Ground-state bootstrap of a circuit of four Josephson junctions on three islands

Superconducting islands 1, 2 and 3 and the ground, 0, are joined by the junctions 1–0, 1–2 (area 0.5), 1–3 and 2–3. A junction of the default area, 1, has capacitance C and Josephson energy 3, in units of e²/2C. A further capacitance 2C joins each of 1–0, 2–0 and 3–0. H = 4nᵀc⁻¹n + V, where c is the capacitance matrix in units of C, nⱼ = −i ∂/∂φⱼ counts Cooper pairs, with no cut-off, and
  V = −3 cos φ₁ − 3 cos(φ₁ − φ₃) − 1.5 cos(φ₁ − φ₂) − 3 cos(φ₂ − φ₃).
Bound the ground energy E₀ on both sides.

Bounds, including derived ones, are rounded outwards (lower ones down, upper ones up). Gaps and growth factors come from the printed numbers.

Here c = [4.5, −0.5, −1; −0.5, 3.5, −1; −1, −1, 4], so the charging energy is (52n₁² + 24n₁n₂ + 32n₁n₃ + 68n₂² + 40n₂n₃ + 62n₃²)/53. The ground state is invariant under (φ₁, φ₂, φ₃) → (−φ₁, −φ₂, −φ₃). For an angle θ, write i[H, θ] = 2κm with [θ, m] = i, and V′ = i[m, V]. The stationarity of m sin tθ is the recursion 2κt⟨m cos tθ m⟩ = ⟨V′ sin tθ⟩ − ½κt³⟨cos tθ⟩. For instance, at t = 1:
  θ = φ₁: κ = 52/53, m = (13n₁ + 3n₂ + 4n₃)/13, V′ = (39 sin φ₁ + 27 sin(φ₁ − φ₃) + 15 sin(φ₁ − φ₂) − 3 sin(φ₂ − φ₃))/13
    ⟨m cos θ m⟩ = (2067 − 676⟨cos φ₁⟩ + 795⟨cos φ₂⟩ + 1431⟨cos φ₃⟩ − 2067⟨cos 2φ₁⟩ − 1431⟨cos(2φ₁ − φ₃)⟩ − 795⟨cos(2φ₁ − φ₂)⟩ + 159⟨cos(φ₁ + φ₂ − φ₃)⟩ − 159⟨cos(φ₁ − φ₂ + φ₃)⟩)/2704
  θ = φ₁ − φ₃: κ = 82/53, m = (18n₁ − 4n₂ − 23n₃)/41, V′ = (54 sin φ₁ + 123 sin(φ₁ − φ₃) + 33 sin(φ₁ − φ₂) + 57 sin(φ₂ − φ₃))/41
    ⟨m cos θ m⟩ = (6519 + 2862⟨cos φ₃⟩ − 3362⟨cos(φ₁ − φ₃)⟩ + 3021⟨cos(φ₁ − φ₂)⟩ + 1749⟨cos(φ₂ − φ₃)⟩ − 2862⟨cos(2φ₁ − φ₃)⟩ − 6519⟨cos(2φ₁ − 2φ₃)⟩ − 1749⟨cos(2φ₁ − φ₂ − φ₃)⟩ − 3021⟨cos(φ₁ + φ₂ − 2φ₃)⟩)/13448

For a real periodic F, H is the local energy ε = (H exp F)/exp F plus a positive form in the operators ∂ⱼ − ∂ⱼF. Take
  F = 0.8 cos φ₁ + 0.7 cos(φ₁ − φ₃) + 0.4 cos(φ₁ − φ₂) + 0.8 cos(φ₂ − φ₃)
  ∂₁F = −0.8 sin φ₁ − 0.7 sin(φ₁ − φ₃) − 0.4 sin(φ₁ − φ₂)
  ∂₂F = 0.4 sin(φ₁ − φ₂) − 0.8 sin(φ₂ − φ₃)
  ∂₃F = 0.7 sin(φ₁ − φ₃) + 0.8 sin(φ₂ − φ₃)
  ε = (−7321 − 11740 cos φ₁ − 1280 cos φ₂ − 2016 cos φ₃ + 1664 cos 2φ₁ − 11824 cos(φ₁ − φ₃) − 6238 cos(φ₁ − φ₂) − 9932 cos(φ₂ − φ₃) + 2016 cos(2φ₁ − φ₃) + 1280 cos(2φ₁ − φ₂) − 256 cos(φ₁ + φ₂ − φ₃) + 256 cos(φ₁ − φ₂ + φ₃) + 2009 cos(2φ₁ − 2φ₃) + 1232 cos(2φ₁ − φ₂ − φ₃) + 768 cos(2φ₁ − 2φ₂) + 2128 cos(φ₁ + φ₂ − 2φ₃) + 1664 cos(φ₁ − 2φ₂ + φ₃) + 2880 cos(2φ₂ − 2φ₃))/5300
A sum of squares proves ε ≥ −6.98, so E₀ ≥ −6.98.

At level L, an operator O combines products of up to L of V's exponentials, and of up to L − 1 with one nⱼ. Every state has ⟨O†O⟩ ≥ 0, and the ground state is stationary and has ⟨O†[H, O]⟩ ≥ 0 too. The least and greatest ⟨H⟩ that they allow bound E₀, by exactly checked semidefinite duals. The gap is from the lower bound to the best trial energy, relative to the zero-point energy, E₀ − min V ≈ 4.30.

L | operators | lower, from ⟨O†O⟩ alone | lower | upper | gap | seconds
1 | 12 | −6.62 | −6.54 | none | 0.078 | 0.1
2 | 62 | −6.231 | −6.2124 | −4.88 | 0.0018 | 6

Trial states give E₀ ≤ −5.43 (a product state) and E₀ ≤ −6.2045 (all |nⱼ| ≤ 9). With constraints left out at level 2:

restriction | lower | distance from the best trial energy grows by
no exponential multiplies an nⱼ | −6.282 | ×9.8
no product of two exponentials | −6.247 | ×5.4
no new operator uses φ₁ | −6.277 | ×9.2
no new operator uses φ₁ − φ₃ | −6.224 | ×2.5
no new operator uses φ₁ − φ₂ | −6.218 | ×1.7

The constraints bound other means too. The last two columns are uncertified.

mean of | certified at level 2, with ⟨H⟩ ≤ the trial energy | an optimum of ⟨O†O⟩ ≥ 0 at level 1 | product state
cos φ₁ | [0.8079, 0.8153] | 0.81 | 0.86
cos(φ₁ − φ₂) | [0.7323, 0.7403] | 0.74 | 0.68
cos(φ₁ − φ₃) | [0.7820, 0.7877] | 0.79 | 0.72
cos(φ₂ − φ₃) | [0.7640, 0.7711] | 0.77 | 0.66
n₁² | [0.886, 0.903] | 0.72 | 0.86
n₁n₂ | [−0.160, −0.148] | −0.11 | 0 within 10⁻⁴
n₃² | [0.724, 0.744] | 0.60 | 0.66

O = −sin φ₁ + 0.4 sin(φ₁ − φ₃) + 0.3 sin(φ₁ − φ₂) − 0.1 sin(φ₂ − φ₃) has zero mean, ⟨O[H, O]⟩ ≤ 0.486 and ⟨O²⟩ ≥ 0.27, so E₁ − E₀ ≤ 1.800 (diagonalization gives 1.448). With a flux phase of π on junction 2–3 instead, level 2 and a trial state put E₀ in [−4.347, −4.336], higher by at least 1.85. The harmonic approximation min V + ½Σω, with min V ≈ −10.5 and ω ≈ 1.63, 3.63, 3.87, gives −5.935, which is provably too high.